Cutting an acyclic C₁₄H₁₆ non-Kekulé diradical into fragments: lower bounds in the extended Hubbard model

The molecule is C₁₄H₁₆, with the SMILES [CH2]C=CC(C=C([CH2])C=C)=CC(=C)C=C. Its 14 carbons, numbered in that order, have one π orbital each, and the 13 bonds are 1–2–…–7, 8–9, 10–11–12, 13–14, 4–10, 6–8 and 11–13. The Hamiltonian is H = −t Σ hᵢⱼ + U Σ nᵢ↑nᵢ↓ + V Σ (nᵢ − 1)(nⱼ − 1), where hᵢⱼ = Σσ (c†ᵢσ cⱼσ + h.c.) hops along a bond. Here t = 1, U = 4 and V = 1 on the bonds, so energies are in units of t.

We bound E₀, the lowest energy of this finite lattice model with 14 π electrons, using interacting pieces of at most five atoms.

Bounds are rounded outwards (lower ones down, upper ones up). Gaps and percentages come from the printed numbers.

From above, the best determinant found, with Sᶻ = 1, gives −7.449 and a matrix-product state of bond dimension 200 gives E₀ ≤ −8.717, with a hopping energy of −13.7. For a lower bound, put xᵢ = nᵢ − 1 and qᵢ = xᵢ²/2. Since Σxᵢ = 0, the on-site terms equal 4Σqᵢ. If H is cut into pieces, E₀ is at least the sum of their lowest eigenvalues, each taken over all electron numbers N and spins S (Anderson's bound).

Start with the stars (an atom and its neighbours). A piece that lies inside a larger one is dropped. Each term is shared equally among those of the nine pieces that contain it. Like pieces share a row.

piece | how many | N, S | energy ≥
−h₁₂ − (1/2)h₂₃ + 4q₁ + 2q₂ + (4/3)q₃ + x₁x₂ + (1/2)x₂x₃ | 3 | 3, 1/2 | −1.3890
−(1/2)(h₂₃ + h₃₄) + 2q₂ + (4/3)q₃ + q₄ + (1/2)(x₂x₃ + x₃x₄) | 1 | 3, 1/2 | −0.9369
−(1/2)(h₃₄ + h₄₅ + h₄,₁₀) + (4/3)(q₃ + q₅ + q₁₀) + q₄ + (1/2)(x₃x₄ + x₄x₅ + x₄x₁₀) | 1 | 4, 1 | −1.2794
−(1/2)(h₄₅ + h₅₆) + q₄ + (4/3)(q₅ + q₆) + (1/2)(x₄x₅ + x₅x₆) | 2 | 3, 1/2 | −0.9948
−(1/2)(h₅₆ + h₆₈) − h₆₇ + (4/3)(q₅ + q₆) + 4q₇ + 2q₈ + (1/2)(x₅x₆ + x₆x₈) + x₆x₇ | 2 | 4, 1 | −1.6458

So E₀ ≥ −3×1.3890 − 0.9369 − 1.2794 − 2×0.9948 − 2×1.6458 = −11.6645. The pieces' ground states disagree: ⟨h₅₆⟩ is 0.75 in {5, 6, 7, 8} but 1.23 in {4, 5, 6} (the symmetry-averaged trial state has 0.90), and ⟨q₆⟩ is 0.042 in {6, 8, 9} but 0.184 in {5, 6, 7, 8} (the trial state has 0.148). Moving a little of a term to the piece where it contributes the higher energy raises the sum.

The next table tunes the shares, then adds a free-electron piece that spans the whole graph (its minimum is −Σ|one-electron levels|), and then lets overlapping pieces trade terms Sᵢ·Sⱼ, xᵢxⱼ and longer hops that cancel in the sum.

pieces | how many | atoms in each | equal | tuned | free piece | trades | gap/hopping energy | seconds
bonds | 13 | 2 | −19.797 | −19.561 | −13.791 | −13.791 | 37% | 1.5
stars | 9 | 3–4 | −11.665 | −9.755 | −9.755 | −9.621 | 6.6% | 1.9
connected triples | 15 | 3 | −12.810 | −11.057 | −10.771 | −10.724 | 15% | 2.3
connected sets of four | 18 | 4 | −12.593 | −9.608 | −9.608 | −9.322 | 4.4% | 6.0
bonds with all their neighbours | 8 | 4–5 | −11.214 | −9.318 | −9.318 | −9.098 | 2.8% | 6.4

For the bonds with all their neighbours, the three steps remove 76%, 0% and 9% of the equal shares' gap.

Here is a whole certificate on the bonds with all their neighbours, with the shares from the column “tuned” rounded. Copies are images under the symmetry (5↔10, 6↔11, 7↔12, 8↔13, 9↔14). A piece's slack is its mean in the symmetry-averaged trial state less its bound.

piece | copies | N, S | energy ≥ | slack
−(h₁₂ + h₂₃) − 0.27h₃₄ + 4(q₁ + q₂) + 3.49q₃ − 0.25q₄ + x₁x₂ + 0.99x₂x₃ + 0.54x₃x₄ | 1 | 4, 0 | −1.692 | 0.089
−0.01(h₃₄ + h₄₅ + h₄,₁₀) + 0.03(q₃ + q₄) + 0.01(x₂x₃ + x₄x₅ + x₄x₁₀) | 1 | 3, 1/2 or 7, 1/2 | −0.031 | 0.008
−0.36h₃₄ − 0.5h₄₅ − 0.37h₄,₁₀ − 0.05h₅₆ + 0.24q₃ + 2.21q₄ + 1.89q₅ − 0.02q₆ + 0.25q₁₀ + 0.23x₃x₄ + 0.36x₄x₅ + 0.28x₄x₁₀ + 0.53x₅x₆ | 2 | 5, 1/2 | −0.876 | 0.136
−0.12h₄₅ − 0.52h₅₆ − 0.5h₆₇ − 0.2h₆₈ − 0.1q₄ + 2.07q₅ + 1.47q₆ + 1.63q₇ + 0.15q₈ + 0.35x₄x₅ + 0.39x₅x₆ + 0.06x₆x₇ + 0.12x₆x₈ | 2 | 5, 1/2 | −0.917 | 0.088
−0.43h₅₆ − 0.5h₆₇ − 0.8h₆₈ − h₈₉ − 0.21q₅ + 2.55q₆ + 2.37q₇ + 3.85q₈ + 4q₉ + 0.08x₅x₆ + 0.94x₆x₇ + 0.88x₆x₈ + x₈x₉ | 2 | 4, 0 or 6, 0 | −2.011 | 0.035

So E₀ ≥ −1.692 − 0.031 − 2×0.876 − 2×0.917 − 2×2.011 = −9.331. The slacks of all copies add up to 0.615, which is this certificate's gap up to rounding, and 44% of that lies in the piece on {3, 4, 5, 6, 10} and its image. The best entry in the table of all the cuts gives −9.098 ≤ E₀ ≤ −8.717.